Laser alignment of siletane at 300 GW/cm²

Treat siletane (SMILES C1C[SiH2]C1), in one puckered conformation, as a rigid rotor with polarizabilities 10.62, 9.14 and 8.37 Å³ along its principal axes of inertia a, b and c (B3LYP/def2-SVPD), in a linearly polarized, nonresonant laser. With no angular momentum about the polarization, a state is a function of the polarization's direction n = (x, y, z) in that frame. In GHz, with L = −i n×∇ on the unit sphere, rounded rotational constants, a coupling of 0.3163 per Å³·GW/cm² and an isotropic shift dropped,

H = 8.79 L_x² + 6.13 L_y² + 4.15 L_z² − 214x² − 73y².

Ignoring nuclear spin, bound the ground level E, the distance δ to the lowest level that is odd under n → −n, and the alignment ⟨x²⟩. All claims are about this model, not about experiment.

Bounds, including derived ones, are rounded outwards (lower ones down, upper ones up). Percentages come from the printed numbers.

Write X = x², Y = y² and Z = z², so that X + Y + Z = 1. Since ‖(iL_x − w·yz)ψ‖² ≥ 0, L_x² ≥ w(Z − Y) − w²YZ for any real w, and cyclically for the other axes. The choices w = (−0.82, 5.31, −5.27) give

8.79 L_x² ≥ −7.2078(Z − Y) − 5.910396YZ,
6.13 L_y² ≥ 32.5503(X − Z) − 172.842093ZX,
4.15 L_z² ≥ −21.8705(Y − X) − 115.257535XY,

so H ≥ U ≈ −159.579X − 87.663Y − 39.758Z − 5.91YZ − 172.842ZX − 115.258XY. A quadratic on a triangle is lowest at a corner, or at a stationary point of an edge or of the inside. The corners give −159.579, −87.663 and −39.758, and the stationary points −163.645 at (0.847, 0, 0.153) and −163.654 at (0.812, 0.188, 0). Hence E ≥ −163.66, where the potential alone gives −214.

The table shows what each square is worth, with the other w's optimized again. If the w's add to zero, U is the local energy of the exponential of a quadratic form, as in Barta's method. Slack is the distance to the best upper bound below, −159.03524399, relative to the zero-point energy 55.0.

choice | bound | slack
all three free | −163.66 | 8.4%
sum zero: (−0.25, 5.4, −5.15) | −163.69 | 8.5%
without 8.79 L_x² | −163.71 | 8.5%
without 6.13 L_y² | −187.6 | 52%
without 4.15 L_z² | −177.5 | 34%

Here the third free parameter gains almost nothing over Barta's form.

From above, |x|⁴ has ⟨x²⟩ = 9/11 and energy 10.28·16/7 − 214·9/11 − 73/11, so E ≤ −158.23, too high by 1.5% of the zero-point energy. To converge, keep the spherical harmonics of one parity up to degree J (Ritz's upper bound), and among the rest replace the potential by −214. That lowers H and leaves only degree J + 2 coupled, while higher degrees lie above 4.15(J + 4)(J + 5) − 214.

J (even, odd) | E | odd level | δ | time
0, 1 | [−209, −95] | [−191, −132] | [−96, 77] | 10 ms
2, 3 | [−171, −150] | [−161.3, −156.5] | [−12, 15] | 10 ms
4, 5 | [−159.34, −158.49] | [−159.04, −158.90] | [−0.55, 0.44] | 20 ms
6, 7 | [−159.039, −159.023] | [−158.9976, −158.9961] | [0.025, 0.043] | 20 ms
8, 9 | [−159.03527, −159.03514] | [−158.9973060, −158.9972985] | [0.03783, 0.03798] | 20 ms
10, 11 | [−159.03524405, −159.03524362] | [−158.99730503, −158.99730499] | [0.0379385, 0.0379391] | 40 ms
12, 13 | [−159.03524401, −159.03524399] | [−158.99730503, −158.99730501] | [0.0379389, 0.0379390] | 70 ms

This passes the three squares at J = 4. Without the laser δ would be 10.28, so it is now 0.0037 of that. E is concave in the coefficient 214 of −x², with slope −⟨x²⟩. It is at least −157.3813 at 212 and −160.6914 at 216, and at most −159.0352 midway. So (−157.3813 + 159.0352)/2 ≤ ⟨x²⟩ ≤ (−159.0352 + 160.6914)/2, and the a axis of siletane has 0.8269 ≤ ⟨x²⟩ ≤ 0.8281. The last Ritz state has means (0.828, 0.088, 0.084) for (X, Y, Z), uncertified.

Gaps and ratios use the printed bounds unless stated. Intermediate decimals and uncertified values are each rounded from full precision.